Testing six moments of three qubits

X, Y, Z are Pauli matrices. Does any state have these means?
  (a) ⟨X₂⟩ = 0, ⟨X₃⟩ = −0.5, ⟨Z₃⟩ = 0, ⟨X₂X₃⟩ = 0.5, ⟨Y₁Y₃⟩ = −0.5, ⟨Y₁X₂Y₃⟩ = −0.5
  (b) ⟨X₂⟩ = 0.7, ⟨X₃⟩ = −0.6, ⟨Z₃⟩ = 0.4, ⟨X₂X₃⟩ = −0.1, ⟨Y₁Y₃⟩ = 0.7, ⟨Y₁X₂Y₃⟩ = 0.4
  (c) ⟨X₂⟩ = −0.9, ⟨X₃⟩ = −0.3, ⟨Z₃⟩ = 0.5, ⟨X₂X₃⟩ = 0.3, ⟨Y₁Y₃⟩ = −0.6, ⟨Y₁X₂Y₃⟩ = 0.9
  (d) ⟨X₂⟩ = 0.2, ⟨X₃⟩ = 0.1, ⟨Z₃⟩ = −0.1, ⟨X₂X₃⟩ = 1, ⟨Y₁Y₃⟩ = 0.9, ⟨Y₁X₂Y₃⟩ = 0.3

(a) For A = x₁ + x₂·iY₁ + x₃·X₃ + x₄·X₂X₃ + x₅·iY₁Z₃ with real x, every state has ⟨A†A⟩ = xᵀMx ≥ 0. Here Mᵢⱼ is the real part of ⟨Oᵢ†Oⱼ⟩, for the operators O in A:
  M₁₁ = 1; M₁₂ = 0; M₁₃ = ⟨X₃⟩; M₁₄ = ⟨X₂X₃⟩; M₁₅ = 0
  M₂₂ = 1; M₂₃ = 0; M₂₄ = 0; M₂₅ = ⟨Z₃⟩
  M₃₃ = 1; M₃₄ = ⟨X₂⟩; M₃₅ = ⟨Y₁Y₃⟩
  M₄₄ = 1; M₄₅ = ⟨Y₁X₂Y₃⟩
  M₅₅ = 1
With the given numbers, M = [[1, 0, −0.5, 0.5, 0], [0, 1, 0, 0, 0], [−0.5, 0, 1, 0, −0.5], [0.5, 0, 0, 1, −0.5], [0, 0, −0.5, −0.5, 1]]. No principal 2 × 2 minor is negative. Completing squares,
  2xᵀMx = 2x₂² + (1/2)(2x₁ − x₃ + x₄)² + (1/2)(−x₃ − x₄ + 2x₅)² + x₃² + x₄².

No square has a negative coefficient, which proves nothing by itself. But the means are those of 2|↑↑↑⟩ − 3|↑↑↓⟩ − |↑↓↑⟩ + |↓↑↑⟩ + |↓↑↓⟩ + 2|↓↓↑⟩ (with Z = 1 on ↑), of squared norm 20.

(b) With the given numbers, M = [[1, 0, −0.6, −0.1, 0], [0, 1, 0, 0, 0.4], [−0.6, 0, 1, 0.7, 0.7], [−0.1, 0, 0.7, 1, 0.4], [0, 0.4, 0.7, 0.4, 1]]. Completing squares,
  10xᵀMx = (2/5)(5x₂ + 2x₅)² + (1/10)(10x₁ − 6x₃ − x₄)² + (1/160)(32x₃ + 32x₄ + 35x₅)² + (1/14)(7x₄ − 6x₅)² − (2047/1120)x₅².

The squared forms are independent, so a negative coefficient makes xᵀMx negative for some x, and no state has these means. For example, A = 2 + iY₁ + 3X₃ − X₂X₃ − 2iY₁Z₃ demands 19 + 12⟨X₃⟩ − 4⟨X₂X₃⟩ − 4⟨Z₃⟩ − 6⟨X₂⟩ − 12⟨Y₁Y₃⟩ + 4⟨Y₁X₂Y₃⟩ ≥ 0, but 19 + 12·(−0.6) − 4·(−0.1) − 4·0.4 − 6·0.7 − 12·0.7 + 4·0.4 = −0.4.

(c) With the given numbers, M = [[1, 0, −0.3, 0.3, 0], [0, 1, 0, 0, 0.5], [−0.3, 0, 1, −0.9, −0.6], [0.3, 0, −0.9, 1, 0.9], [0, 0.5, −0.6, 0.9, 1]]. Completing squares,
  10xᵀMx = (5/2)(2x₂ + x₅)² + (3/10)(−4x₃ + 6x₄ + 5x₅)² + (1/10)(10x₁ − 3x₃ + 3x₄)² + (1/430)(43x₃ − 9x₄)² − (406/215)x₄².

No state has these means: A = iY₁ + X₃ + 2X₂X₃ − 2iY₁Z₃ demands 10 − 4⟨Z₃⟩ + 4⟨X₂⟩ − 4⟨Y₁Y₃⟩ − 8⟨Y₁X₂Y₃⟩ ≥ 0, but 10 − 4·0.5 + 4·(−0.9) − 4·(−0.6) − 8·0.9 = −0.4.

(d) With the given numbers, M = [[1, 0, 0.1, 1, 0], [0, 1, 0, 0, −0.1], [0.1, 0, 1, 0.2, 0.9], [1, 0, 0.2, 1, 0.3], [0, −0.1, 0.9, 0.3, 1]]. Completing squares,
  10xᵀMx = (1/10)(10x₂ − x₅)² + (1/10)(10x₁ + x₃ + 10x₄)² + (1/110)(30x₃ + 10x₄ + 33x₅)² + (1/20790)(189x₃ − 190x₄)² − (500/189)x₄².

No state has these means: A = 2 − X₃ − 2X₂X₃ + iY₁Z₃ demands 10 − 4⟨X₃⟩ − 8⟨X₂X₃⟩ + 4⟨X₂⟩ − 2⟨Y₁Y₃⟩ − 4⟨Y₁X₂Y₃⟩ ≥ 0, but 10 − 4·0.1 − 8 + 4·0.2 − 2·0.9 − 4·0.3 = −0.6.